Ising model on the hcp lattice, with J₁, J₁′, J₃, J₄ and h

The infinite hcp lattice consists of the integer points (x, y, z) with x − y ≡ 0 mod 3 for even z and x − y ≡ 1 mod 3 for odd z, with metric R² = x² + xy + y² + 2z². Each site has a spin σ = ±1, and H = Σ J σᵢσⱼ − Σ h σᵢ, counting each pair once, with couplings labelled by symmetry class.

class | R² | example | pairs per site
1 | 3 | (0,0,0) to (1,1,0), Δz = 0 | 3
1′ | 3 | (0,0,0) to (1,0,1), Δz = ±1 | 3
3 | 8 | (0,0,0) to (0,0,2) | 1
4 | 9 | (0,0,0) to (2,1,1), Δz = ±1 | 6

Bound the ground-state energy per site, E₀, for (J₁, J₁′, J₃, J₄, h) = (3, 1, −1, −1, 1), (4, −4, 1, 1, 7), (4, 2, −1, −1, 24), (4, 3, 2, 2, 10) and (8, 1, 4, 1, 61).

With spatial averages M = ⟨σ⟩ and C = ⟨σᵢσⱼ⟩, the energy per site is E = 3J₁C₁ + 3J₁′C₁′ + J₃C₃ + 6J₄C₄ − hM. An inequality that holds in every state of a small cluster can be averaged over all the cluster's symmetry images. That makes it a linear constraint on these moments in any configuration, periodic or not. Below, a, b, c, … are the values on a cluster's sites, in order, and brackets give the classes of their pairs. Each step adds a constraint that the last optimum violates, and minimizes E again. The steps were picked from a wider search, with the final certificate known.

For (3, 1, −1, −1, 1), E = −M + 9C₁ + 3C₁′ − C₃ − 6C₄. Term by term, E ≥ −20 at the moments (M, C₁, C₁′, C₃, C₄) = (1, −1, −1, 1, 1).
On the pair a (0,0,0), b (1,1,0) [in class 1], L₁ = ⟨(1−a)(1−b)⟩ = 1 − 2M + C₁ ≥ 0. It was −2 at the last optimum; now linear programming gives E ≥ −19 at (0, −1, −1, 1, 1).
On the triangle a (0,0,0), b (−1,2,0), c (2,1,1) [ab in class 1; ac, bc in 4], ⟨(a+b−c)²⟩ = 3 + 2C₁ − 4C₄ ≥ 1, as the sum is odd, so L₂ = 1 + C₁ − 2C₄ ≥ 0. It was −2; now E ≥ −13 at (0, −1, −1, 1, 0).
On (0,0,0), (1,1,0), (−1,2,0) [all pairs in class 1], (a+b+c)² ≥ 1 gives L₃ = 1 + 3C₁ ≥ 0. It was −2; now E ≥ −28/3 at (1/3, −1/3, −1, 1, 1/3).
On (0,0,0), (1,1,0), (1,0,1) [ab in 1; ac, bc in 1′], (a+b+c)² ≥ 1 gives L₄ = 1 + C₁ + 2C₁′ ≥ 0. It was −4/3; now E ≥ −22/3 at (1/3, −1/3, −1/3, 1, 1/3).
On the regular tetrahedron a (2,−1,0), b (0,0,0), c (1,1,0), d (1,0,1) [ab, ac, bc in 1; ad, bd, cd in 1′], ⟨(a+b+c+d−1)²⟩ = 5 − 8M + 6C₁ + 6C₁′ ≥ 1, so L₅ = 2 − 4M + 3C₁ + 3C₁′ ≥ 0. It was −4/3; now E ≥ −7 at (0, −1/3, −1/3, 1, 1/3).
The certificate is E + 7 = 3L₂ + (11/8)L₃ + (9/8)L₄ + (1/4)L₅ + (1 − C₃), in which no term is negative. From above, a search of periodic cells suggests σ = −1 only where y + 2z ≡ 0, 1 mod 4 (8-site cell). Per cell 16 of 24, 16 of 24, 0 of 8 and 16 of 48 pairs are antiparallel, which matches the optimum, so E₀ = −7.
Relative to the ordering energy (a uniformly random configuration’s energy minus this one’s), 7, the gap went 186%, 171%, 86%, 33%, 4.8%, 0, and dropping one constraint reopens it to 57% (L₂), 39% (L₃), 21% (L₄) or 4.8% (L₅). For general couplings the multipliers are −3J₄ on L₂, (8J₁ − 4J₁′ + 8J₄ − h)/8 on L₃, (12J₁′ − 3h)/8 on L₄, h/4 on L₅ and −J₃ on (1 − C₃). Varying h alone, the proof holds for 0 ≤ h ≤ 4.

For (4, −4, 1, 1, 7), E = −7M + 12C₁ − 12C₁′ + C₃ + 6C₄. With L₁ to L₅, E ≥ −76/3 at (1/3, −1/3, 1, −1, −1).
On the sites of L₂, (a+b+c)² ≥ 1 gives L₆ = 1 + C₁ + 2C₄ ≥ 0. It was −4/3; now E ≥ −64/3 at (1/3, −1/3, 1, −1, −1/3).
On the sites of L₅, ⟨(a+b+c−d−1)²⟩ = 5 − 4M + 6C₁ − 6C₁′ ≥ 1, so L₇ = 2 − 2M + 3C₁ − 3C₁′ ≥ 0. It was −8/3; now E ≥ −14 at (1, 1, 1, −1, −1).
On (0,0,0), (0,0,2) [in class 3], L₈ = ⟨(1−a)(1−b)⟩ = 1 − 2M + C₃ ≥ 0. It was −2; now E ≥ −13 at (0, 1/3, 1, −1, −2/3).
On the triangular bipyramid a (1,0,−1), b (2,−1,0), c (0,0,0), d (1,1,0), e (1,0,1) [bc, bd, cd in 1; ab, ac, ad, be, ce, de in 1′; ae in 3], ⟨(b+c+d−a−e)²⟩ = 5 + 6C₁ − 12C₁′ + 2C₃ ≥ 1, so L₉ = 2 + 3C₁ − 6C₁′ + C₃ ≥ 0. It was −4; now E ≥ −12 at (1, 1, 1, 1, −1).
On a (0,0,0), b (1,1,0), c (−1,2,0), d (0,3,0), e (1,0,1), f (−1,1,1), g (2,1,1), k (0,2,1), add these lines, whose means follow the arrows:
  −(a + f) − 3(c + e) − 4(d + g) → −16M
  3(ac + ef) + 2(ab + bc + cd + eg + ek + fk) − (bd + gk) → 16C₁
  bg + dk − 2(ae + af + be + bk + cf + ck) → −10C₁′
  4(cg + de) + 2(ag + df) → 12C₄
  4dg − 2(ak + bf) → 0, in a further class 2, with R² = 6
Over 2⁸ states the least sum is −14, so L₁₀ = 7 − 8M + 8C₁ − 5C₁′ + 6C₄ ≥ 0. It was −4; now E ≥ −66/7 at (1/7, −1/3, 5/21, 3/7, −1/3).
The certificate is E + 66/7 = (15/14)L₆ + (13/14)L₇ + L₉ + (9/14)L₁₀. Take σ = −1 only where 2x − 4y + 7z ≡ 0, 1, 2, 3, 6, 11 mod 14 (14-site cell). Per cell 24 of 42, 12 of 42, 0 of 14 and 60 of 84 pairs are antiparallel, and the moments are (1/7, −1/7, 3/7, 1, −3/7), so E₀ = −66/7.
Relative to the ordering energy, 66/7, the gap went 169%, 126%, 48%, 38%, 27%, 0, and dropping one constraint reopens it to 6.9% (L₆), 1.6% (L₇), 38% (L₉) or 27% (L₁₀). The simpler choice of σ = −1 only where y ≡ 0, 1 mod 4 (8-site cell) has moments (0, −1/3, 1/3, 1, −1/3), so the certificate's nonzero term is L₁₀ = 2/3, and it lies (9/14)·(2/3) = 3/7 above the lower bound.

For (4, 2, −1, −1, 24), E = −24M + 12C₁ + 6C₁′ − C₃ − 6C₄. With L₁ to L₁₀, E ≥ −21 at (1, 1, −1/3, 1, 1).
On (0,0,0), (1,0,1) [in class 1′], L₁₁ = ⟨(1−a)(1−b)⟩ = 1 − 2M + C₁′ ≥ 0. It was −4/3; now E ≥ −16 at (1/2, 0, 0, 1, 1/2).
On the sites of L₁₀, add:
  −3(b + k) − 6(a + c + e + f) → −30M
  4(ac + ef) + 3(cd + eg) + ab + bc + ek + fk → 18C₁
  4af + ae + be + bk + cf + ck → 9C₁′
  −3(ag + cg + de + df) → −12C₄
  ak + bf + ce − 3dg → 0, in class 2
Over 2⁸ states the least sum is −19, so L₁₂ = 19 − 30M + 18C₁ + 9C₁′ − 12C₄ ≥ 0. It was −2; now E ≥ −15 at (2/3, 1/3, 1/3, 1, 2/3).
The certificate is E + 15 = 3L₁ + (3/2)L₁₁ + (1/2)L₁₂ + (1 − C₃). Take σ = −1 only where y + 2z ≡ 0 mod 4 (8-site cell). Per cell 12 of 24, 12 of 24, 0 of 8 and 16 of 48 pairs are antiparallel, and the moments are (1/2, 0, 0, 1, 1/3), so E₀ = −15.
Relative to the ordering energy, 15, the gap went 40%, 6.7%, 0, and dropping one constraint reopens it to 5.3% (L₁), 13% (L₁₁) or 6.7% (L₁₂). The simpler choice of σ = +1 everywhere has moments (1, 1, 1, 1, 1), so the certificate's nonzero term is L₁₂ = 4, and it lies (1/2)·4 = 2 above the lower bound.

For (4, 3, 2, 2, 10), E = −10M + 12C₁ + 9C₁′ + 2C₃ + 12C₄. With L₁ to L₁₂, E ≥ −67/5 at (1/5, 1/5, −3/5, −3/5, −3/5).
On a (1,0,−1), b (1,1,0), c (2,2,0), d (0,3,0), e (1,0,1) [bc, bd, cd in 1; ab, be in 1′; ae in 3; ac, ad, ce, de in 4], ⟨(a+b+c+d+e)²⟩ = 5 + 6C₁ + 4C₁′ + 2C₃ + 8C₄ ≥ 1, so L₁₃ = 2 + 3C₁ + 2C₁′ + C₃ + 4C₄ ≥ 0. It was −8/5; now E ≥ −11 at (1/2, 0, 0, 0, −1/2).
On the tetrahedron a (0,0,0), b (1,1,0), c (−1,2,0), d (0,−1,1) [ab, ac, bc in 1; ad in 1′; bd, cd in 4], ⟨(a+b+c+d−1)²⟩ = 5 − 8M + 6C₁ + 2C₁′ + 4C₄ ≥ 1, so L₁₄ = 2 − 4M + 3C₁ + C₁′ + 2C₄ ≥ 0. It was −1; now E ≥ −51/5 at (1/5, 1/5, −3/5, 1, −3/5).
On a (2,−1,0), b (0,0,0), c (3,0,0), d (−1,2,0), e (2,2,0), f (0,3,0), g (3,−1,1), k (1,0,1), l (−1,1,1), m (2,1,1), o (0,2,1), p (1,3,1), add:
  −2(a + b + c + d + e + f + g + k + l + m + o + p) → −24M
  ab + ac + bd + ce + df + ef + gk + gm + kl + lo + mp + op → 12C₁
  ag + ak + bk + bl + cg + cm + dl + do + em + ep + fo + fp → 12C₁′
  al + ao + bg + bm + co + cp + dm + dp + eg + ek + fk + fl → 12C₄
Over 2¹² states the least sum is −12, so L₁₅ = 1 − 2M + C₁ + C₁′ + C₄ ≥ 0. It was −2/5; now E ≥ −9 at (1/4, −1/6, −1/6, −1/2, −1/6).
The certificate is E + 9 = (1/2)L₅ + 2L₁₃ + (1/2)L₁₄ + 3L₁₅. Take σ = −1 only where x + y ≡ 0 mod 2 (4-site cell, B19 order). Per cell 8 of 12, 8 of 12, 0 of 4 and 16 of 24 pairs are antiparallel, and the moments are (0, −1/3, −1/3, 1, −1/3), so E₀ = −9.
Relative to the ordering energy, 9, the gap went 49%, 22%, 13%, 0, and dropping one constraint reopens it to 4.4% (L₅), 44% (L₁₃), 2.0% (L₁₄) or 13% (L₁₅). The simpler choice of σ = −1 only where z ≡ 0 mod 2 (2-site cell) has moments (0, 1, −1, 1, −1), so the certificate's nonzero terms are L₅ = 2 and L₁₄ = 2, and it lies (1/2)·2 + (1/2)·2 = 2 above the lower bound.

For (8, 1, 4, 1, 61), E = −61M + 24C₁ + 3C₁′ + 4C₃ + 6C₄. With L₁ to L₁₅, E ≥ −230/7 at (5/7, 3/7, 3/7, 3/7, −3/7).
On (0,0,0), (2,1,1) [in class 4], L₁₆ = ⟨(1−a)(1−b)⟩ = 1 − 2M + C₄ ≥ 0. It was −6/7; now E ≥ −61/2 at (1/2, 0, 0, 0, 0).
On the sites of L₁₃, ⟨(a+b+c+d+e−2)²⟩ = 9 − 20M + 6C₁ + 4C₁′ + 2C₃ + 8C₄ ≥ 1, so L₁₇ = 4 − 10M + 3C₁ + 2C₁′ + C₃ + 4C₄ ≥ 0. It was −1; now E ≥ −146/5 at (3/5, 1/5, 1/5, 1/5, 1/5).
On a cluster of 15 sites, optimized weights (not listed), checked on all 2¹⁵ states, give L₁₈ = 37 − 80M + 27C₁ + 7C₁′ + 3C₃ + 14C₄ ≥ 0. It was −4/5; now E ≥ −378/13 at (7/13, 1/13, 1/13, 1/13, 3/13).
The certificate is E + 378/13 = (441/26)L₁ + (67/26)L₈ + (25/26)L₁₇ + (2/13)L₁₈. Take σ = −1 only at (0,0,0), (0,2,1), with periods (1,1,2), (1,1,−2), (−2,4,0) (8-site cell). Per cell 12 of 24, 10 of 24, 4 of 8 and 20 of 48 pairs are antiparallel, and the moments are (1/2, 0, 1/6, 0, 1/6), so −378/13 ≤ E₀ ≤ −29. The gap, (2/13)·(1/2) = 1/13, comes from L₁₈ = 1/2. The search did not close it.
Relative to the ordering energy, 29, the gap went 13%, 5.2%, 0.69%, 0.27%, and dropping one constraint widens it to 6.0% (L₁), 11% (L₈), 1.8% (L₁₇) or 0.69% (L₁₈). The simpler choice of σ = −1 only where x + y − z ≡ 0 mod 3 (6-site cell) has moments (1/3, −1/3, 1/9, −1/3, 1/9), so the certificate's nonzero term is L₁₈ = 8/3, and it lies (2/13)·(8/3) = 16/39 above the lower bound.

The searches whose results were kept took 3 s.